Three lower bounds compared for a quadratic-plus-quartic potential in two dimensions

(a) A particle in two dimensions has H = −∇² + V with V = r⁴ − r²/4 (ħ²/2m = 1). E₀ is its lowest energy with angular momentum ℓ = 1. Bound E₀ by a solvable potential, by a factorization and by Temple's inequality.
(b) As in (a), with V = r⁴ − r²/2.

Bounds are rounded outwards (lower ones down, upper ones up), and energy variances are rounded up. Gaps, percentages and ratios of misses come from the rounded numbers as printed.

(a) Writing ψ = re^(iθ)f(r) makes f a radial function in 4 dimensions, with ∇²f = f″ + 3f′/r and weight r³.

The harmonic potential V₀ = 9r²/4 has levels eₙ = (3/2)(4n + 4). Since
  V − V₀ + 25/16 = r⁴ − 5r²/2 + 25/16 = (r² − 5/4)² ≥ 0
min–max gives E₀ ≥ 6 − 25/16 = 71/16.

For real W(r), integrating ‖f′ + Wf‖² by parts gives H = A†A + U, with A = d/dr + W and U = V + div W − W², where div W = W′ + 3W/r (it is enough to treat f that vanish near r = 0). As A†A ≥ 0, E₀ ≥ inf U, and a number lies under U if the difference can be written with no negative term. With W = br² + a, U = (1 − b²)r⁴ − (2ab + 1/4)r² + 5br − a² + 3a/r, and inf U is largest near a = 0.640 and b = 0.977. For W = 29r²/30 + 2/3,
  div W = 29r/6 + 2/r and W² = 841r⁴/900 + 58r²/45 + 4/9
  U = 59r⁴/900 − 277r²/180 + 29r/6 − 4/9 + 2/r
  r(U − 368/75) = 59r⁵/900 − 277r³/180 + 29r²/6 − 1204r/225 + 2 = (r − 1)²[(r − 2)²(59r/900 + 3059/7800) + (3/2600)(r − 58/3)²] + 2r³/225 ≥ 0
so E₀ ≥ 368/75 > 4.9066.

Let E₁ be the next level in this sector. The harmonic potential V₀ = 4r² has levels eₙ = 2(4n + 4). Since
  V − V₀ + 289/64 = r⁴ − 17r²/4 + 289/64 = (r² − 17/8)² ≥ 0
min–max gives E₁ ≥ 16 − 289/64 = 735/64 > 34/3. If E₁ ≥ ρ, then (H − E₀)(H − ρ) ≥ 0, so a state of mean energy η < ρ and variance σ² gives Temple's bounds η − σ²/(ρ − η) ≤ E₀ ≤ η.

For f = (1 + 3r²/4)φ with φ = e^(−5r²/4), (H − 5)f = (3r⁶/4 − 31r⁴/8 + 19r²/4 − 1)φ. Averaging over the normalized φ², ⟨rⁿ⁺²⟩/⟨rⁿ⟩ = (n + 4)/5, so ⟨r²⟩ = 4/5, ⟨r⁴⟩ = 24/25, ⟨r⁶⟩ = 192/125, ⟨r⁸⟩ = 384/125, ⟨r¹⁰⟩ = 4608/625 and ⟨r¹²⟩ = 64512/3125. Then
  ‖f‖² = ⟨9r⁴/16 + 3r²/2 + 1⟩ = 27/50 + 6/5 + 1 = 137/50
  (f, (H − 5)f) = ⟨9r⁸/16 − 69r⁶/32 − 5r⁴/16 + 4r² − 1⟩ = 216/125 − 414/125 − 3/10 + 16/5 − 1 = 79/250
  ‖(H − 5)f‖² = ⟨9r¹²/16 − 93r¹⁰/16 + 1417r⁸/64 − 613r⁶/16 + 485r⁴/16 − 19r²/2 + 1⟩ = 36288/3125 − 26784/625 + 8502/125 − 7356/125 + 291/10 − 38/5 + 1 = 2661/6250
so η = 5 + (79/250)/(137/50) = 3504/685 and σ² = (2661/6250)/(137/50) − (79/685)² < 0.143. Thus E₀ ≥ 3504/685 − 0.143/(34/3 − 3504/685) > 5.0923.

So 5.0923 ≤ E₀ ≤ 5.1154, a gap of 0.45% of the height above the bottom of the well (5.12). Numerically (uncertified) E₀ ≈ 5.10862. On the same scale the lower bounds 4.4375, 4.9066 and 5.0923 miss it by 13%, 3.9% and 0.32%, and the upper by 0.13%. Here Temple's inequality comes 0.20202/0.01632 ≈ 12 times closer than the factorization.

(b) The harmonic potential V₀ = 9r²/4 has levels eₙ = (3/2)(4n + 4). Since
  V − V₀ + 121/64 = r⁴ − 11r²/4 + 121/64 = (r² − 11/8)² ≥ 0
min–max gives E₀ ≥ 6 − 121/64 = 263/64.

With W = br² + a, U = (1 − b²)r⁴ − (2ab + 1/2)r² + 5br − a² + 3a/r, and inf U is largest near a = 0.579 and b = 0.969. For W = 24r²/25 + 3/5,
  div W = 24r/5 + 9/(5r) and W² = 576r⁴/625 + 144r²/125 + 9/25
  U = 49r⁴/625 − 413r²/250 + 24r/5 − 9/25 + 9/(5r)
  r(U − 233/50) = 49r⁵/625 − 413r³/250 + 24r²/5 − 251r/50 + 9/5 = (r − 1)²[(r − 2)²(49r/625 + 9/20) + 51r²/2500 + 83r/1250] + 2r³/625 + 2r²/625 ≥ 0
so E₀ ≥ 233/50 = 4.66.

The harmonic potential V₀ = 4r² has levels eₙ = 2(4n + 4). Since
  V − V₀ + 41/8 = r⁴ − 9r²/2 + 41/8 = (r² − 9/4)² + 1/16 ≥ 0
min–max gives E₁ ≥ 16 − 41/8 = 87/8.

For f = (1 + 3r²/4)φ with φ = e^(−5r²/4), (H − 5)f = (3r⁶/4 − 65r⁴/16 + 9r²/2 − 1)φ. Averaging over the normalized φ², ⟨rⁿ⁺²⟩/⟨rⁿ⟩ = (n + 4)/5, so ⟨r²⟩ = 4/5, ⟨r⁴⟩ = 24/25, ⟨r⁶⟩ = 192/125, ⟨r⁸⟩ = 384/125, ⟨r¹⁰⟩ = 4608/625 and ⟨r¹²⟩ = 64512/3125. Then
  ‖f‖² = ⟨9r⁴/16 + 3r²/2 + 1⟩ = 27/50 + 6/5 + 1 = 137/50
  (f, (H − 5)f) = ⟨9r⁸/16 − 147r⁶/64 − 11r⁴/16 + 15r²/4 − 1⟩ = 216/125 − 441/125 − 33/50 + 3 − 1 = −23/50
  ‖(H − 5)f‖² = ⟨9r¹²/16 − 195r¹⁰/32 + 5953r⁸/256 − 609r⁶/16 + 227r⁴/8 − 9r² + 1⟩ = 36288/3125 − 5616/125 + 17859/250 − 7308/125 + 681/25 − 36/5 + 1 = 4351/6250
so η = 5 + (−23/50)/(137/50) = 662/137 and σ² = (4351/6250)/(137/50) − (23/137)² < 0.226. Thus E₀ ≥ 662/137 − 0.226/(87/8 − 662/137) > 4.794.

So 4.794 ≤ E₀ ≤ 4.833, a gap of 0.80% of the height above the bottom of the well (4.88). Numerically (uncertified) E₀ ≈ 4.8147. On the same scale the lower bounds 4.109, 4.660 and 4.794 miss it by 14%, 3.2% and 0.42%, and the upper by 0.38%. Here Temple's inequality comes 0.1547/0.0207 ≈ 7.5 times closer than the factorization.